Gap of a frustration-free condensate with 3 modes

N bosons with annihilators a, b, c have the Hamiltonian H/N, where H = B₁†B₁ + 3B₂†B₂ and
B₁ = ab − bc
B₂ = ac − b²
Bound the least nonzero level Δ as N → ∞.

All bounds are rounded outwards (lower ones down, upper ones up). The percentage width comes from the printed bounds.

H is a sum of positive terms hᵢⱼ, one for each pair of particles. On monomials in the creation operators it acts by differentiation, and is an integer matrix. Two particles: H = [[1,−1], [−1,1]] on ab,bc; H = [[3,−6], [−3,6]] on ac,b²; and H = 0 on any other pair. So a pair term has norm 9.

Upper bounds. A condensate φ on which every B vanishes has zero energy. Move one boson to an eigenvector of the weighted sum of ∇B∇Bᵀ/|φ|². That state is an eigenstate of H/N up to an error of order 1/√N, so each nonzero eigenvalue x is at least Δ. For example, by amplitudes a:b:c,
1:0:0 has [[0,0,0], [0,1,0], [0,0,3]], x(x − 1)(x − 3) = 0, so Δ ≤ 1.
0:0:1 has [[3,0,0], [0,1,0], [0,0,0]], x(x − 1)(x − 3) = 0, so Δ ≤ 1.
1:1:1 has [[4,−6,2], [−6,12,−6], [2,−6,4]]/3, x(3x − 2)(x − 6) = 0, so Δ ≤ 2/3.

Lower bounds. H² sums products of pair terms that coincide (≥ 0), share one particle (T) or are disjoint (R ≥ 0). If T + tR ≥ κH for n particles and some fixed t, averaging over the n-subsets of N particles gives T + tR(n − 3)/(N − 3) ≥ κH(N − 2)/(n − 2). For large N the left side is at most H², so Δ ≥ κ/(n − 2). For n = 3, κ is the least generalized eigenvalue away from the zero mode. On the classes of connected states on which H acts:
a²b,abc,b³,bc²: H = [[2,−1,0,0], [−2,5,−18,−2], [0,−3,18,0], [0,−1,0,2]], T = [[2,−5,18,2], [−10,52,−252,−10], [6,−42,216,6], [2,−5,18,2]], κ(κ² − 14κ + 18) = 0, κ = 0
a²c,ab²,ac²,b²c: H = [[6,−6,0,0], [−6,8,0,−2], [0,0,6,−6], [0,−2,−6,8]], T = [[18,−30,0,12], [−30,46,12,−28], [0,12,18,−30], [12,−28,−30,46]], (κ − 3)(κ² − 5κ − 18) = 0, κ = (5 − √97)/2
That proves nothing.
For n = 4, t = 1, κ is the least generalized eigenvalue away from the zero mode. On the classes of connected states on which H acts:
a³b,a²bc,ab³,abc²,b³c,bc³: H = [[3,−1,0,0,0,0], [−3,9,−18,−2,0,0], [0,−6,21,0,−3,0], [0,−2,0,9,−18,−3], [0,0,−3,−6,21,0], [0,0,0,−1,0,3]], T + R = [[6,−10,18,2,0,0], [−30,136,−378,−32,90,6], [18,−126,390,30,−120,0], [6,−32,90,136,−378,−30], [0,30,−120,−126,390,18], [0,2,0,−10,18,6]], (κ − 4)(κ² − 17κ + 24)(11κ² − 245κ + 24) = 0, κ = 0.09839
a³c,a²b²,a²c²,ab²c,ac³,b⁴,b²c²: H = [[9,−6,0,0,0,0,0], [−9,10,0,−2,0,0,0], [0,0,12,−6,0,0,0], [0,−4,−12,13,0,−36,−4], [0,0,0,0,9,0,−6], [0,0,0,−3,0,36,0], [0,0,0,−2,−9,0,10]], T + R = [[54,−60,0,12,0,0,0], [−90,100,24,−42,0,72,8], [0,24,108,−96,0,216,24], [36,−84,−192,276,36,−1440,−84], [0,0,0,12,54,0,−60], [0,12,36,−120,0,1080,12], [0,8,24,−42,−90,72,100]], (κ² − 8κ − 12)(κ⁴ − 51κ³ + 696κ² − 2592κ − 1080) = 0, κ = 4 − 2√7
That proves nothing.

Lower bounds on Δ as n grows. Knabe's version uses only the n-particle gap ε and the pair term's norm, and the other columns are κ/(n − 2):
n | largest matrix | gap ε of H ≥ | Knabe (ε − 9)/(n − 2) | t = 0 | t = 1 | t = 100 | seconds
3 | 4 | 1.675 | none | fails (≈ −2.4) | fails (≈ −2.4) | fails (≈ −2.4) | 0.01
4 | 7 | 2.134 | none | fails (≈ −1.1) | fails (≈ −0.65) | fails (≈ −0.65) | 0.01
5 | 10 | 2.591 | none | fails (≈ −0.38) | fails (≈ −0.13) | 0.110 | 0.01
7 | 18 | 3.665 | none | 0.0281 | 0.236 | 0.577 | 0.02
10 | 34 | 5.674 | none | 0.182 | 0.426 | 0.653 | 0.03
15 | 70 | 9.11 | 0.00846 | 0.246 | 0.536 | 0.6605 | 0.06
25 | 180 | 15.81 | 0.296 | 0.273 | 0.597 | 0.6633 | 0.2

So 0.6633 ≤ Δ ≤ 2/3, a width of 0.51% of the upper bound. A worst state (uncertified) at n = 25, t = 100 has mean composition 34:32:34%, against 33:33:33% (100% in all before rounding) for the best condensate above.